Is there a gap in a chain of 3 species with biased exchange?

Each site of an infinite chain has the states |0⟩, |1⟩, |2⟩, and H = Σhᵢ, where hᵢ acts on 2 consecutive sites as P₁ + P₂ + (1/4)P₃, with orthogonal projectors on
P₁: |02⟩ − 2|20⟩
P₂: |12⟩ − 3|21⟩
P₃: |22⟩
Bound Δ, the infimum of the positive spectrum over all finite defects and domain walls between zero-energy states.

All bounds are rounded outwards (lower ones down, upper ones up). The percentage after “at least” comes from the printed bounds, and is rounded down.

The moves conserve the counts N(1) and N(2). Up to period 3, the repeating patterns on which no term acts are 0, 1, 01, 001 and 011.

Upper bounds. H maps a finite defect in such patterns only to other shapes and positions of it, and any positive level among these is at least Δ (z is the Bloch phase per step, tried at ±1). A search of hundreds of defects for low levels gave these examples:
- …111 2 111… only hops, in steps of 1. On it 10H = 10 − 3z − 3z⁻¹. At z = 1 this is 2/5.
- …0101 2 0101… and …1010 2 1010… form a closed class, which travels in steps of 2. On it 10H = [[9,−3−4z⁻¹], [−3−4z,11]]. At z = 1 the lowest level is (2 − √2)/2 ≤ 0.2929.
- …000 2 000… only hops, in steps of 1. On it 5H = 5 − 2z − 2z⁻¹. At z = 1 this is 1/5.

On 3 sites, h₁+h₂ splits the strings on which it acts into connected classes:
002 020 200: [[1,−2,0], [−2,5,−2], [0,−2,4]]/5, eigenvalues 0, 3/5, 7/5
012 021 201: [[1,−3,0], [−3,11,−4], [0,−4,8]]/10, characteristic polynomial x(50x² − 100x + 41), eigenvalues 0, (10 − 3√2)/10, (10 + 3√2)/10
022 202 220: [[9,−8,0], [−8,20,−8], [0,−8,21]]/20, characteristic polynomial 400x³ − 1000x² + 661x − 93, eigenvalues 0.192, 0.804, 1.50
102 120 210: [[2,−4,0], [−4,9,−3], [0,−3,9]]/10, characteristic polynomial x(25x² − 50x + 23), eigenvalues 0, (5 − √2)/5, (5 + √2)/5
112 121 211: [[1,−3,0], [−3,10,−3], [0,−3,9]]/10, eigenvalues 0, 7/10, 13/10
122 212 221: [[7,−6,0], [−6,20,−6], [0,−6,23]]/20, characteristic polynomial 400x³ − 1000x² + 689x − 107, eigenvalues 0.219, 0.863, 1.42
222: 1/2

On 4 sites, h₁+h₂+h₃ has these lowest classes:
0022 0202 0220 2002 2020 2200: [[9,−8,0,0,0,0], [−8,24,−8,−8,0,0], [0,−8,25,0,−8,0], [0,−8,0,20,−8,0], [0,0,−8,−8,36,−8], [0,0,0,0,−8,21]]/20, characteristic polynomial (100x² − 325x + 218)(400x⁴ − 1400x³ + 1597x² − 658x + 73), eigenvalues 0.173, 0.573, (65 − √737)/40, 1.14, …
0122 0212 0221 2012 2021 2201: [[7,−6,0,0,0,0], [−6,24,−6,−8,0,0], [0,−6,27,0,−8,0], [0,−8,0,18,−6,0], [0,0,−8,−6,38,−8], [0,0,0,0,−8,21]]/20, eigenvalues 0.206, 0.562, 0.912, 1.19, …
1022 1202 1220 2102 2120 2210: [[9,−8,0,0,0,0], [−8,22,−8,−6,0,0], [0,−8,23,0,−6,0], [0,−6,0,22,−8,0], [0,0,−6,−8,36,−6], [0,0,0,0,−6,23]]/20, eigenvalues 0.184, 0.661, 1.05, 1.12, …

Lower bounds. Let εₘ be the least nonzero level of m consecutive terms with open ends. Terms more than 1 apart commute, so their products are ≥ 0, and ‖h‖ ≤ 1. Squaring the block and adding its translates, as Knabe did, then gives Δ ≥ (mεₘ − 1)/(m − 1). Gosset and Mozgunov's weights j(m + 1 − j) on the terms give (ε₇ − 1/12) at m = 7. A semidefinite program also finds a γ for which H² − γH splits into positive m-term pieces and positive distant products, so Δ ≥ γ.
m | largest matrix | εₘ ≥ | in the class of | Knabe | Gosset–Mozgunov | unknowns in the program | γ | seconds
2 | 3 | 0.1923 | 022 | none | none | 3 | 0.199999 | 0.02
3 | 6 | 0.1733 | 0022 | none | none | – | not run | <0.01
4 | 10 | 0.1657 | 00022 | none | none | – | not run | 0.02
5 | 20 | 0.1623 | 000022 | none | 0.0212 | – | not run | 0.05
6 | 35 | 0.1607 | 0000022 | none | 0.0555 | – | not run | 0.1
7 | 70 | 0.1599 | 00000022 | 0.0198 | 0.0765 | – | not run | 0.3

A short certificate, checked exactly, is M = {h₁,h₂} + ΣᵢΣ_P aᵢ(P) g(P) Pᵢ ≥ 0, where h = Σg(P) P:
projector | g | a₁, a₂ | g − Σa
P₁ | 1 | 2/5, 2/5 | 1/5
P₂ | 1 | 1/3, 7/15 | 1/5
P₃ | 1/4 | −1/2, 11/20 | 1/5
The anticommutators have total weight 1 at distance 1, as in H², and farther terms commute and have products ≥ 0. So the translates of M add up to at most H² − (1/5)H, and Δ ≥ 1/5. On each class of connected states on which a term acts, M is
002 020 200: [[2,−6,4], [−6,18,−12], [4,−12,8]]/25, eigenvalues 0 (×2), 28/25
012 021 201: [[7,−30,18], [−30,129,−78], [18,−78,48]]/150, characteristic polynomial x(7500x² − 9200x + 41), eigenvalues 0, 0.00447, 1.22
022 202 220: [[127,−136,64], [−136,288,−232], [64,−232,238]]/400, eigenvalues 0.0148, 0.252, 1.37
102 120 210: [[12,−30,18], [−30,77,−51], [18,−51,45]]/150, characteristic polynomial x(1875x² − 1675x + 92), eigenvalues 0, 0.0588, 0.835
112 121 211: [[14,−51,27], [−51,190,−111], [27,−111,90]]/300, characteristic polynomial x(90000x² − 88200x + 5369), eigenvalues 0, 0.0652, 0.915
122 212 221: [[265,−246,108], [−246,632,−582], [108,−582,894]]/1200, eigenvalues 0.0552, 0.263, 1.17
222: 11/80

The certificate meets the last defect's level, so Δ = 1/5 exactly. The level ε₇ ≤ 0.1600, with <1, 1, 2, 4, 8, 19, 66% of its energy on successive terms, lies at least 20% below Δ: the ends put it inside the bulk gap.